A local average in the hard-core lattice gas on the kagome lattice with two types of bond

The infinite kagome lattice has sites A, B and C in each cell (x,y). With a bare letter meaning cell 0, the bonds of type 1 are the translates of A–B, A–B(−1,0), A–C, A–C(0,−1) and B–C; those of type 2 are the translates of B–C(1,−1). Each site holds n = 0 or 1 particles. The Boltzmann weight has a factor (1 − nᵢnⱼ) for each bond of type 1 and (5/2)^(nᵢnⱼ) for each bond of type 2. Bound ⟨nᵢ⟩ on site A, averaged over the lattice's symmetries, in any periodic Gibbs state.

Bounds are rounded outwards (lower ones down, upper ones up), and the gaps between them come from the printed numbers.

Averaging over lattice symmetries keeps a state Gibbs. In a Gibbs state any finite set of free sites has Boltzmann probabilities given its boundary (the Dobrushin–Lanford–Ruelle equations), but the boundary's distribution is unknown. So any quantity's average lies between its least and greatest conditional mean, and terms that average to zero by symmetry may be added to it first. The tables give these conditional means, with one boundary state for each distinct row of means, and in each ⟨X⟩ is the wanted average. Boundary states that break an exclusion, or leave the free sites no allowed state, cannot occur and are left out.

Let site 0 = A be free, with the boundary 1 = B, 2 = B(−1,0), 3 = C, 4 = C(0,−1). Take X = n₀.
boundary | odds 0:1 | X
0000 | 1:1 | 1/2
0001 | 1:0 | 0
X is least at 0001, so ⟨X⟩ ≥ 0. X is greatest at 0000, so ⟨X⟩ ≤ 1/2.

Let sites 0 = A and 1 = B be free, with the boundary 2 = B(−1,0), 3 = C, 4 = C(0,−1), 5 = A(1,0), 6 = C(1,−1). Take X = n₀, Y = n₅, V = n₁ and W = n₂. By symmetry ⟨X⟩ = ⟨Y⟩ and ⟨V⟩ = ⟨W⟩.
boundary | odds 00:01:10 | X | Y | V | W | X − (X − Y) | X + (1/3)(X − Y) − (1/3)(V − W)
00000 | 1:1:1 | 1/3 | 0 | 1/3 | 0 | 0 | 1/3
00001 | 2:5:2 | 2/9 | 0 | 5/9 | 0 | 0 | 0.111
00010 | 1:0:1 | 1/2 | 1 | 0 | 0 | 1.000 | 1/3
00100 | 1:1:0 | 0 | 0 | 1/2 | 0 | 0 | −0.167
00101 | 2:5:0 | 0 | 0 | 5/7 | 0 | 0 | −0.238
00110 | 1:0:0 | 0 | 1 | 0 | 0 | 1.000 | −0.333
01000 | 1:0:0 | 0 | 0 | 0 | 0 | 0 | 0
10000 | 1:1:0 | 0 | 0 | 1/2 | 1 | 0 | 0.167
10001 | 2:5:0 | 0 | 0 | 5/7 | 1 | 0 | 0.095
10010 | 1:0:0 | 0 | 1 | 0 | 1 | 1.000 | 0
11000 | 1:0:0 | 0 | 0 | 0 | 1 | 0 | 1/3
X − (X − Y) is least at 00000, 00001 and six other rows, so ⟨X⟩ ≥ 0. X + (1/3)(X − Y) − (1/3)(V − W) is greatest at 00000, 00010 and 11000, so ⟨X⟩ ≤ 1/3.

Using every such identity gives a linear program for the boundary states' probabilities. Each row below adds one set of free sites, which replaces any that it contains. Gaps are relative to |⟨nᵢ⟩|, which is 0.123 at the last row's midpoint.
region added | unknowns | ⟨nᵢ⟩ ≥ | ⟨nᵢ⟩ ≤ | gap | time
each single site | 16 | 0.000 | 0.500 | 407% | 0.01 s
B(−1,0), A | 18 | 0.044 | 0.206 | 132% | <0.01 s
A, B | 42 | 0.088 | 0.167 | 64% | 0.02 s
B, C | 54 | 0.088 | 0.151 | 51% | 0.03 s
A, B, A(1,0) | 60 | 0.090 | 0.151 | 50% | 0.02 s
C(0,−1), B(−1,0), A | 75 | 0.103 | 0.150 | 38% | 0.03 s
B(0,−1), C(0,−1), A(1,−1), A | 105 | 0.104 | 0.143 | 32% | 0.04 s
B(0,−1), C(0,−1), A(1,−1), A, B | 143 | 0.110 | 0.139 | 24% | 0.06 s
B(0,−1), C(0,−1), A(1,−1), C(1,−1), A, B | 103 | 0.110 | 0.139 | 24% | 0.05 s
A, B, C, A(1,0), C(1,0), A(0,1), B(0,1) | 87 | 0.112 | 0.133 | 17% | 0.03 s

In row 10, the range is [0.000, 0.417] from one region and its own symmetries alone, [0.066, 0.176] with identities between single sites and [0.112, 0.134] with those between pairs. With the weight (5/2)^(nᵢnⱼ) changed to w^(nᵢnⱼ), row 10 gives [0.140, 0.155] at w = 4/3, [0.131, 0.147] at w = 5/3, [0.089, 0.119] at w = 4 and [0.070, 0.108] at w = 6.